One biased qubit and two modes with tilted and anisotropic coupling

With Pauli matrices X, Y, Z and untruncated oscillators a and b, in units of a's quantum,
H = 0.1X + 1.5Z + a†a + b†b + (0.4X + 0.2Z)(a + a†) + [(X − 0.5iY)b† + h.c.].
Bound the ground energy E from below, by sums of squares and by constraints on the ground state's moments.

Bounds are rounded outwards (lower ones down, upper ones up). Gaps and percentages come from the printed numbers, unless stated otherwise.

H is real. A Ritz state with up to 12 quanta gives E ≤ −1.83259773, which is S ≈ 0.329 below the uncoupled level at −1.5033. Dropping the squares A†A with A = 0.4X + 0.2Z + a and A†A with A = X − 0.5iY + b leaves −1.45 + 0.1X + 0.5Z, so E ≥ −1.9600, a gap of 0.39 S.

Any other squares A†A may be dropped too, if what remains acts on the qubit alone. Letting A combine a, a†, b, b† and qubit operators of the same symmetry gives −1.8500, closing 86% of that gap. Further terms in A, the best pair first, with the runners-up in brackets:
Xb and Xb†: −1.8430, 92% closed (in their place, the pair with Zb would reach about −1.8462 and that with Za −1.8485).
Xa and Xa†: −1.8376, 96% closed (in their place, the pair with iYa would reach about −1.8387 and that with Za −1.8387).
iYb and iYb†: −1.8357, 98% closed (in their place, the pair with Zb would reach about −1.8357 and that with iYa −1.8358).
Za and Za†: −1.8350, 98% closed (in their place, the pair with iYa would reach about −1.8351 and that with Zb −1.8353).

Pruned and rounded, such a certificate is H = R + Σ Qᵢⱼvᵢ†vⱼ, with Q positive semidefinite and given by its lower triangle:
v = (X, iY, Z, a, a†, b, b†),
Q = [1.233; −0.75, 0.517; 0.029, 0.05, 0.083; 0.336, −0.051, 0.212, 0.992; 0.064, −0.051, −0.012, 0, 0.008; 0.954, −0.558, 0.033, −0.01, 0.036, 0.978; 0.046, −0.058, −0.033, −0.036, 0.01, 0, 0.022].
Expanding reproduces H's terms with oscillators, here up to adjoints:
Xa: 0.336 + 0.064 = 0.4
Za: 0.212 − 0.012 = 0.2
Xb: 0.954 + 0.046 = 1
iYb: 0.558 − 0.058 = 0.5
a†a: 0.992 + 0.008 = 1
b†b: 0.978 + 0.022 = 1
iYa: 0.051 − 0.051 = 0
Zb: 0.033 − 0.033 = 0
ab: −0.036 + 0.036 = 0
b†a: −0.01 + 0.01 = 0
What remains is R = −1.863, so E ≥ −1.863. This short version closes 76% of the first gap.

Allowing every A that is linear in the oscillators is the same as minimizing ⟨H⟩ over moments of degree 2 with all ⟨A†A⟩ ≥ 0, and gives −1.8350. An eigenstate also has ⟨[H, O]⟩ = 0, which that optimum violates. Of the most violated cases, these four gain most, with shares from unrounded bounds:
[H, Zb] = 0.5X − iY − 0.2iYb − Zb − 0.8i(Yab + Ya†b) − Xb² + Xb†b − 2i(Yb² + Yb†b) has the mean 0.031. Imposed alone, it closes 9.7% of what is left.
[H, Za] = −0.2 − 0.4iY − 0.2iYa − Za − 0.8i(Ya² + Ya†a) − Xab + Xb†a − 2i(Yab + Yb†a) has the mean 0.015. Imposed alone, it closes 2.4% of what is left.
[H, iYb] = −0.5 − Z + 3Xb − iYb − 0.2Zb + 0.4(Xab + Xa†b) − 0.8(Zab + Za†b) − 2(Zb² + Zb†b) has the mean 0.032. Imposed alone, it closes 2.0% of what is left.
[H, Xb] = −1 − 0.5Z − Xb + 3iYb + 0.4i(Yab + Ya†b) + Zb² − Zb†b has the mean −0.0072. Imposed alone, it closes under 1% of what is left.
A ground state has ⟨O†[H, O]⟩ ≥ 0 as well, since O cannot lower its energy. The cases that limit the fourth moments are
O = a²: ⟨0.8Xa†²a + 0.4Za†²a + 2a†²a²⟩ ≤ 0.
O = ab: ⟨Xa†b†a − 0.5iYa†b†a + 0.4Xa†b†b + 0.2Za†b†b + 2a†b†ab⟩ ≤ 0.
O = b²: ⟨2Xb†²b − iYb†²b + 2b†²b²⟩ ≤ 0.

In the table O runs over the products whose commutator fits the degree, and ⟨Oᵢ†[H, Oⱼ]⟩ is a positive matrix.
constraints | moments | lower bound | gap/S | time
degree 2: squares | 32 | −1.8350 | 0.0073 | 20 ms
and [H, O] | 32 | −1.83318 | 0.0018 | 20 ms
and O†[H, O] | 32 | −1.83317 | 0.0017 | 30 ms
degree 4: squares alone | 145 | −1.8350 | 0.0073 | 80 ms
and O†[H, O] for O = a², ab, b² | 145 | −1.83280 | 6.1e-4 | 60 ms
and [H, O] | 145 | −1.832648 | 1.5e-4 | 90 ms
and O†[H, O] | 145 | −1.83259776 | 9.1e-8 | 0.2 s
Squares of degree 4 alone gain nothing, as their quartic terms cannot cancel. The solver's residuals are bounded with the ground state's ‖aᵏψ‖ ≤ 0.6ᵏ and ‖bᵏψ‖ ≤ 1.5ᵏ, which follow from taking those powers for O. Maximizing ⟨H⟩ under the last row's constraints gives E ≤ −1.8325973 with no trial state.

With ⟨H⟩ held below the Ritz bound, the sixth row encloses these moments of the equal mixture of ground states:
moment | first row's optimum (uncertified) | proved
⟨X⟩ | −0.633 | [−0.663, −0.658]
⟨Z⟩ | −0.714 | [−0.7103, −0.7092]
⟨Xa⟩ | −0.318 | [−0.3177, −0.3170]
⟨Za⟩ | −0.257 | [−0.2630, −0.2622]
⟨Xb⟩ | −0.536 | [−0.5340, −0.5330]
⟨iYb⟩ | 0.080 | [0.069, 0.071]
⟨a²⟩ | 0.178 | [0.1793, 0.1797]
⟨a†a⟩ | 0.172 | [0.1735, 0.1741]
⟨b†b⟩ | 0.477 | [0.479, 0.482]